Temple's inequality for a cosine potential between two walls

(a) A particle on 0 < θ < π, with ψ = 0 at both ends, has H = −d²/dθ² + V with V = cos θ + (1/2) cos 2θ − (1/4) cos 3θ (ħ²/2m = 1). E₀ is its lowest energy. Enclose E₀ from the mean and variance of H in simple states, with a proved bound on the next level.
(b) As in (a), with V = 2 cos θ + (1/2) cos 2θ − (1/4) cos 3θ.
(c) As in (a), with V = 4 cos θ + (1/2) cos 2θ − (1/4) cos 3θ.

Bounds are rounded outwards (lower ones down, upper ones up), and energy variances are rounded up. Gaps and percentages come from the rounded numbers as printed.

(a) Writing ψ = f(θ) sin θ turns H into −∇² + V on f, where ∇²f = f″ + 2f′ cot θ, with weight sin²θ, and V gains the constant 1. With c = cos θ ∈ [−1, 1] and the constant 1 included, V = −c³ + c² + 7c/4 + 1/2.

Let E₁ be the next level. Without V, level n is n(n + 2). Since
  V = −c³ + c² + 7c/4 + 1/2 = (c + 1/2)²(2 − c) ≥ 0
min–max gives E₁ ≥ 3.

If E₁ ≥ ρ, then (H − E₀)(H − ρ) ≥ 0, so a state of mean energy η < ρ and variance σ² gives Temple's bounds η − σ²/(ρ − η) ≤ E₀ ≤ η. Take ρ = 3.

For f = 1 − c/2, (H − 1)f = c⁴/2 − 3c³/2 + c²/8 + c/2 − 1/2. Averaging over the normalized measure, ⟨cⁿ⁺²⟩/⟨cⁿ⟩ = (n + 1)/(n + 4) and odd moments vanish, so ⟨c²⟩ = 1/4, ⟨c⁴⟩ = 1/8, ⟨c⁶⟩ = 5/64 and ⟨c⁸⟩ = 7/128. Then
  ‖f‖² = ⟨c²/4 − c + 1⟩ = 1/16 + 1 = 17/16
  (f, (H − 1)f) = ⟨−c⁵/4 + 5c⁴/4 − 25c³/16 − c²/8 + 3c/4 − 1/2⟩ = 5/32 − 1/32 − 1/2 = −3/8
  ‖(H − 1)f‖² = ⟨c⁸/4 − 3c⁷/2 + 19c⁶/8 + c⁵/8 − 127c⁴/64 + 13c³/8 + c²/8 − c/2 + 1/4⟩ = 7/512 + 95/512 − 127/512 + 1/32 + 1/4 = 119/512
so η = 1 + (−3/8)/(17/16) = 11/17 and σ² = (119/512)/(17/16) − (6/17)² = 871/9248. Thus E₀ ≥ 11/17 − (871/9248)/(3 − 11/17) = 777/1280 > 0.607.

So 0.607 ≤ E₀ ≤ 0.648, a gap of 2.5% of the zero-point energy (1.63). Numerically (uncertified) E₀ ≈ 0.6290. On the same scale the lower bound misses it by 1.3%, and the upper by 1.2%. Weinstein's η − σ, which is first order in σ, gives only E₀ ≥ 0.340 for this state.

(b) With c = cos θ ∈ [−1, 1] and the constant 1 included, V = −c³ + c² + 11c/4 + 1/2.

Without V, level n is n(n + 2). Since
  V + 5/8 = −c³ + c² + 11c/4 + 9/8 = (c + 2/3)²(7/3 − c) + (c/12 + 19/216) ≥ 0
min–max gives E₁ ≥ 3 − 5/8 = 19/8.

Take ρ = 19/8.

For f = 1 − 2c/3, Hf = 2c⁴/3 − 5c³/3 − 5c²/6 + 5c/12 + 1/2. Averaging over the normalized measure, ⟨cⁿ⁺²⟩/⟨cⁿ⟩ = (n + 1)/(n + 4) and odd moments vanish, so ⟨c²⟩ = 1/4, ⟨c⁴⟩ = 1/8, ⟨c⁶⟩ = 5/64 and ⟨c⁸⟩ = 7/128. Then
  ‖f‖² = ⟨4c²/9 − 4c/3 + 1⟩ = 1/9 + 1 = 10/9
  (f, Hf) = ⟨−4c⁵/9 + 16c⁴/9 − 10c³/9 − 10c²/9 + c/12 + 1/2⟩ = 2/9 − 5/18 + 1/2 = 4/9
  ‖Hf‖² = ⟨4c⁸/9 − 20c⁷/9 + 5c⁶/3 + 10c⁵/3 − c⁴/36 − 85c³/36 − 95c²/144 + 5c/12 + 1/4⟩ = 7/288 + 25/192 − 1/288 − 95/576 + 1/4 = 17/72
so η = (4/9)/(10/9) = 2/5 and σ² = (17/72)/(10/9) − (2/5)² = 21/400. Thus E₀ ≥ 2/5 − (21/400)/(19/8 − 2/5) = 59/158 > 0.3734.

So 0.3734 ≤ E₀ ≤ 0.4000, a gap of 1.3% of the zero-point energy (1.99). Numerically (uncertified) E₀ ≈ 0.39578. On the same scale the lower bound misses it by 1.1%, and the upper by 0.21%. Weinstein's η − σ, which is first order in σ, gives only E₀ ≥ 0.1708 for this state.

(c) With c = cos θ ∈ [−1, 1] and the constant 1 included, V = −c³ + c² + 19c/4 + 1/2.

Without V, level n is n(n + 2). Since
  V + 7/3 = −c³ + c² + 19c/4 + 17/6 = (c + 7/8)²(11/4 − c) + (45c/64 + 559/768) ≥ 0
min–max gives E₁ ≥ 3 − 7/3 = 2/3.

Take ρ = 2/3.

For f = 1 − c, Hf = c⁴ − 2c³ − 15c²/4 + 5c/4 + 1/2. Averaging over the normalized measure, ⟨cⁿ⁺²⟩/⟨cⁿ⟩ = (n + 1)/(n + 4) and odd moments vanish, so ⟨c²⟩ = 1/4, ⟨c⁴⟩ = 1/8, ⟨c⁶⟩ = 5/64 and ⟨c⁸⟩ = 7/128. Then
  ‖f‖² = ⟨c² − 2c + 1⟩ = 1/4 + 1 = 5/4
  (f, Hf) = ⟨−c⁵ + 3c⁴ + 7c³/4 − 5c² + 3c/4 + 1/2⟩ = 3/8 − 5/4 + 1/2 = −3/8
  ‖Hf‖² = ⟨c⁸ − 4c⁷ − 7c⁶/2 + 35c⁵/2 + 161c⁴/16 − 91c³/8 − 35c²/16 + 5c/4 + 1/4⟩ = 7/128 − 35/128 + 161/128 − 35/64 + 1/4 = 95/128
so η = (−3/8)/(5/4) = −3/10 and σ² = (95/128)/(5/4) − (3/10)² = 403/800. Thus E₀ ≥ −3/10 − (403/800)/(2/3 + 3/10) = −381/464 > −0.8212.

For f = 1 − 6c/5 + 2c²/5, Hf = −2c⁵/5 + 8c⁴/5 − 3c³/10 − 13c²/10 + 11c/20 − 3/10. With ⟨c¹⁰⟩ = 21/512 as well,
  ‖f‖² = ⟨4c⁴/25 − 24c³/25 + 56c²/25 − 12c/5 + 1⟩ = 1/50 + 14/25 + 1 = 79/50
  (f, Hf) = ⟨−4c⁷/25 + 28c⁶/25 − 61c⁵/25 + 36c⁴/25 + 37c³/25 − 52c²/25 + 91c/100 − 3/10⟩ = 7/80 + 9/50 − 13/25 − 3/10 = −221/400
  ‖Hf‖² = ⟨4c¹⁰/25 − 32c⁹/25 + 14c⁸/5 + 2c⁷/25 − 451c⁶/100 + 139c⁵/50 + 2c⁴/5 − 5c³/4 + 433c²/400 − 33c/100 + 9/100⟩ = 21/3200 + 49/320 − 451/1280 + 1/20 + 433/1600 + 9/100 = 279/1280
so η = (−221/400)/(79/50) = −221/632 and σ² = (279/1280)/(79/50) − (221/632)² < 0.0157. Thus E₀ ≥ −221/632 − 0.0157/(2/3 + 221/632) > −0.3652.

So −0.3652 ≤ E₀ ≤ −0.3496, a gap of 0.54% of the zero-point energy (2.90). Numerically (uncertified) E₀ ≈ −0.35125. On the same scale the lower bounds −0.8212 and −0.3652 miss it by 16% and 0.48%, and the upper bounds −0.3000 and −0.3496 by 1.8% and 0.057%. Weinstein's η − σ, which is first order in σ, gives only E₀ ≥ −0.4750 for the last state.